Si–H stretches of fluoro(ethyl)silane with 4 quanta

In fluoro(ethyl)silane (SMILES CC[SiH2]F), with the dihedral F–Si–C–C near 60°, take 2 Si–H bonds that share their Si atom, namely those of the SiH₂ group, and no other motion. With Δrᵢ a bond's extension and Morse parameters a = 1.47 Å⁻¹, let xᵢ = aᵢΔrᵢ ∈ ℝ, pᵢ = −i∂/∂xᵢ and yᵢ = 1 − exp(−xᵢ). Masses, angles and B3LYP/def2-SVP force constants, rounded, give in cm⁻¹

H = 37.4(p₁² + p₂²) − 0.9p₁p₂ + 33500y₁² + 33400y₂² + 700y₁y₂.

With eigenvalues E₀ ≤ E₁ ≤ … counted by multiplicity, enclose the cluster E₁₀ to E₁₄, in which the bonds share 4 quanta. All claims are about this model, not about experiment.

Bounds, including derived ones and the highest Ritz value, are rounded outwards (lower ones down, upper ones up), and the fraction paid for each cross term is rounded up. Percentages come from the printed numbers.

Uncoupled, the Morse levels are 2238.660(v + ½) − 37.4(v + ½)² for bond 1 and 2235.317(v + ½) − 37.4(v + ½)² for bond 2. In products of those states the cluster's diagonal energies are 10426.7 for |40⟩; 10650.1 for |31⟩; 10722.3 for |22⟩; 10643.4 for |13⟩; 10413.3 for |04⟩. Moving one quantum gives elements such as ⟨40|H|31⟩ = −3.1 and ⟨31|H|22⟩ = −3.8; for harmonic bonds 1 and 2 with a single quantum it would be −0.45·29.91 + 350/29.91 = −1.8, where 29.91 is the geometric mean of √(33500/37.4) and √(33400/37.4). The eigenvalues of this block are the usual local-mode estimate, and are not bounds.

To count levels, pay for each cross term out of its two squares (2|ab| ≤ a² + b²). That leaves 0.987 of the pᵢ² terms and 0.989 of the yᵢ² terms, so H is at least a sum of Morse oscillators with levels 2211.795(v + ½) − 36.9138(v + ½)² for bond 1 and 2208.492(v + ½) − 36.9138(v + ½)² for bond 2. It gives E₁₀ ≥ 10287.3, which is 125 too low. But it has just 15 states with at most 4 quanta, and the lowest of the others, |05⟩, proves E₁₅ ≥ 12126.7.

That is 1403 above the highest Ritz value in those 15 products, 10723.31, so Temple's inequality, with that Ritz vector's variance, gives E₁₄ ≥ 10719.68. For the other levels it would divide by spacings inside the cluster. Lehmann's method needs only the outer gap: if (H − λ)(H − 12126.7) is negative on a j-dimensional space, then E_(15−j) > λ. The table gives the distance between Lehmann's and Ritz's bounds before rounding (but with their floating-point margins), for three levels and for the widest in the cluster, which is also given relative to the cluster's spread of 309.

quanta in the basis | functions | E₀ | E₁₀ | E₁₄ | widest | widest/spread | time
≤ 4 | 15 | 1.7×10⁻⁵ | 1.7 | 3.6 | 3.6 | 1.2% | 30 ms
≤ 6 | 28 | 2.2×10⁻⁷ | 0.22 | 0.46 | 0.46 | 0.15% | 40 ms
≤ 8 | 45 | 8.7×10⁻⁸ | 0.0040 | 0.0058 | 0.0060 | 0.0019% | 30 ms
≤ 10 | 66 | 1.0×10⁻⁷ | 0.00012 | 0.00011 | 0.00013 | 4.2×10⁻⁵% | 50 ms

The best enclosures are 2218.34368 ≤ E₀ ≤ 2218.34369 and the following. The last column is the Ritz state's weight on products with all quanta in one bond, uncertified.

level | enclosure | block's eigenvalue | which is | weight
E₁₀ | [10412.5646, 10412.5648] | 10413.275 | too high | 1.00
E₁₁ | [10425.9383, 10425.9385] | 10426.648 | too high | 1.00
E₁₂ | [10642.5623, 10642.5626] | 10643.252 | too high | 0.0002
E₁₃ | [10649.2710, 10649.2712] | 10649.960 | too high | 0.0002
E₁₄ | [10722.0276, 10722.0278] | 10722.707 | too high | 1×10⁻⁸

The same calculation encloses the lower clusters. The lowest 2 levels of a cluster span [4.7240, 4.7241] with 1 quantum, [6.6860, 6.6861] with 2, [10.029, 10.030] with 3 and [13.373, 13.374] with 4. So for these Si–H bonds the span provably grows from 1 to 4 quanta.

Gaps and ratios use the printed bounds unless stated. Intermediate decimals and uncertified values are each rounded from full precision.